Moment hierarchy for a compass-type model on the maple-leaf lattice, K = (−1, −1, −1)

Spins 1/2 with Pauli matrices σ = (X, Y, Z) sit on the infinite maple-leaf lattice (3⁴.6). Its 2D cell has six sites (A1 to A6), and A4(0,−1) is A4 shifted by (0,−1) cells. Each cell's 15 bonds form three symmetry classes:
class 1, K₁ = −1: x-bonds A1–A2, A1–A6, A2–A6, A3–A4, A3–A5, A4–A5 (making triangles)
class 2, K₂ = −1: x-bonds A1–A4(0,−1), A2–A3, A5–A6(−1,0) (making dimers)
class 3, K₃ = −1: y-bonds A1–A3(0,−1), A1–A5(1,0), A2–A4(0,−1), A2–A5, A3–A6, A4–A6(−1,0) (making hexagons)
H = Σ K σᵞᵢσᵞⱼ counts each bond once. Here γ is the bond's own axis. Bound the ground-state energy per site, e.

Bounds and proved ranges are rounded outwards (lower ends down, upper ends up), and a tiny safety margin can shift even round values. Gaps and percentages come from the printed numbers.

Let k₁, k₂, k₃ be the means of ⟨σᵞσᵞ⟩ over each class. Then e = −k₁ − 0.5 k₂ − k₃. Squares give a first bound. Products are symmetrized, so that anticommuting strings cancel, and a string outside H is bounded by ±1.
Call A1 site 0 and A2, A6, A4(0,−1), A3(0,−1), A5(1,0) sites 1 to 5, with T₁ = X₀X₁+X₀X₂, T₂ = X₀X₃ and T₃ = Y₀Y₄+Y₀Y₅. For V = −3.2 + T₁ + 0.8 T₂ + 0.8 T₃,
  0 ≤ V² = 10.24 − 6.4 T₁ − 5.12 T₂ − 5.12 T₃ + T₁² + 1.6 T₁T₂ + 1.6 T₁T₃ + 0.64 T₂² + 1.28 T₂T₃ + 0.64 T₃².
On average T₁ = 2k₁, T₂ = k₂, T₃ = 2k₃, T₁² = 2 + 2k₁, T₁T₂ ≤ 2, T₁T₃ = 0, T₂² = 1, T₂T₃ = 0 and T₃² ≤ 4, so −10.8 k₁ − 5.12 k₂ − 10.24 k₃ ≥ −18.64.
Multiplying by 5/54 gives e ≥ −1.72593 + R, with the remainder R = −0.02593 k₂ − 0.05186 k₃ (rounded away from zero). Since k₂ ≤ 1 and k₃ ≤ 1, R ≥ −0.07779. So e ≥ −1.8038.

Any state bounds e from above. These repeat a unit along the given cell vectors, perhaps with commuting or disjoint gates on top, so that interval arithmetic can evaluate them on the infinite lattice.
optimized unit | repeated by | e ≤
six unentangled spins | (1,0) (0,1) | −1.5 + 10⁻⁶
six spins with 15 commuting gates exp(−iθSᶻSᶻ), one a bond, in local axes | (1,0) (0,1) | −1.5821
one 12-site cluster | (1,2) (1,0) | −1.5563
one 12-site cluster joined by three 4-site gates | (1,2) (1,0) | −1.5846

The matrix ⟨P†Q⟩ over any list of operators is positive semidefinite in every state. A ground state averaged over symmetries keeps its energy, so entries can be equated under translations and 6 point operations, and many vanish or coincide by spin symmetries and time reversal. Optimizing over the remaining entries, or moments, is a semidefinite program, whose dual certificate is verified in interval arithmetic. The list is centred on A1, with 1 included, and reach is the sum of an operator's sites' distances from the centre, in bonds. For example, with A1, A2, A4(0,−1), A3(0,−1) as sites 0 to 3, the matrix's real part includes
P \ Q | X₀ | X₁ | X₂ | iZ₀Y₃
X₀ | 1 | k₁ | k₂ | k₃
X₁ | k₁ | 1 | ⟨X₁X₂⟩ | 0
X₂ | k₂ | ⟨X₁X₂⟩ | 1 | 0
iZ₀Y₃ | k₃ | 0 | 0 | 1

rung | operators added (how many) | moments | e ≥ | relative gap to −1.5846 | uncertified k₁, k₂, k₃ | seconds
1 | X, Y, Z to reach 1 (18); H's own bond strings to reach 1 (5) | 12 | −1.7610 | 11% | 0.83, 0.87, 0.50 | <0.1
2 | X, Y, Z to reach 3 (90); H's own bond strings to reach 4 (27) | 167 | −1.7569 | 11% | 0.83, 0.86, 0.49 | <0.1
3 | other Pauli strings on bonds to reach 4 (216) | 527 | −1.6118 | 1.7% | 0.91, 0.91, 0.24 | 0.2
4 | products of spins two steps apart to reach 2 (135) | 1145 | −1.5978 | 0.83% | 0.92, 0.91, 0.22 | 0.6
5 | three-spin products to reach 2 (270) | 1373 | −1.5906 | 0.38% | 0.93, 0.93, 0.20 | 0.9
6 | H's own bond strings to reach 8 (104); other Pauli strings on bonds to reach 8 (832); products of spins two steps apart to reach 4 (477); three-spin products to reach 3 (675) | 6713 | −1.5872 | 0.16% | 0.94, 0.94, 0.18 | 52
Three-spin products live on connected triples.

Starting from rung 5's −1.5906, each group of operators is either dropped or extended by one shell, and the extensions' gains were used to choose rung 6:
operators | e ≥ if dropped | next reach (how many) | moments | e ≥ if extended
X, Y, Z | −1.5921 | 4 (147) | 1877 | −1.5906
H's own bond strings | −1.5910 | 5 (48) | 1721 | −1.5900
other Pauli strings on bonds | −1.5933 | 5 (384) | 1939 | −1.5896
products of spins two steps apart | −1.5919 | 3 (243) | 1765 | −1.5900
three-spin products | −1.5978 | 3 (675) | 2148 | −1.5886
Dropping three-spin products costs most, 0.0072 or 120% of that rung's gap. Of the extensions that were run, that of three-spin products gains most, 0.002 or 33% of that rung's gap. Adding other Pauli strings on bonds gained 0.1451 at first, but only 0.0027 of that is lost by dropping them now.

Rung 6 raises the −1.8038 worked out above to −1.5872, with a separate certificate that isn't printed. So −1.5872 ≤ e ≤ −1.5846, which is 0.0846 to 0.0872 below the unentangled state's −1.5. Diagonalizing 12 sites with periods (1,2) (1,0) gives an uncertified −1.5877, which the lower bound rules out for the infinite lattice. Minimizing and maximizing a mean under rung 5 and e ≤ −1.5846 bounds it too.
symmetry-averaged mean | rung 6, uncertified | best trial state | proved range
k₁ | 0.935 | 0.942 | 0.881 to 0.961
k₂ | 0.935 | 0.942 | 0.876 to 0.962
k₃ | 0.184 | 0.172 | 0.143 to 0.263

At other values of K₂, rung 5 and a state with commuting gates, its repeating unit and angles chosen afresh for each row, give these bounds, beside the rung's uncertified means:
K₂ | e ≥ | e ≤ | relative gap | k₁ | k₂ | k₃
−1.75 | −1.9451 | −1.9410 | 0.21% | 0.96 | 0.96 | 0.15
−1.5 | −1.8257 | −1.8207 | 0.27% | 0.95 | 0.95 | 0.16
−1.25 | −1.7074 | −1.7010 | 0.38% | 0.94 | 0.94 | 0.18
−0.75 | −1.4761 | −1.4644 | 0.80% | 0.91 | 0.90 | 0.23
−0.5 | −1.3664 | −1.3480 | 1.4% | 0.87 | 0.84 | 0.29
0 | −1.2302 | −1.1211 | 9.7% | 0.60 | 0.00 | 0.63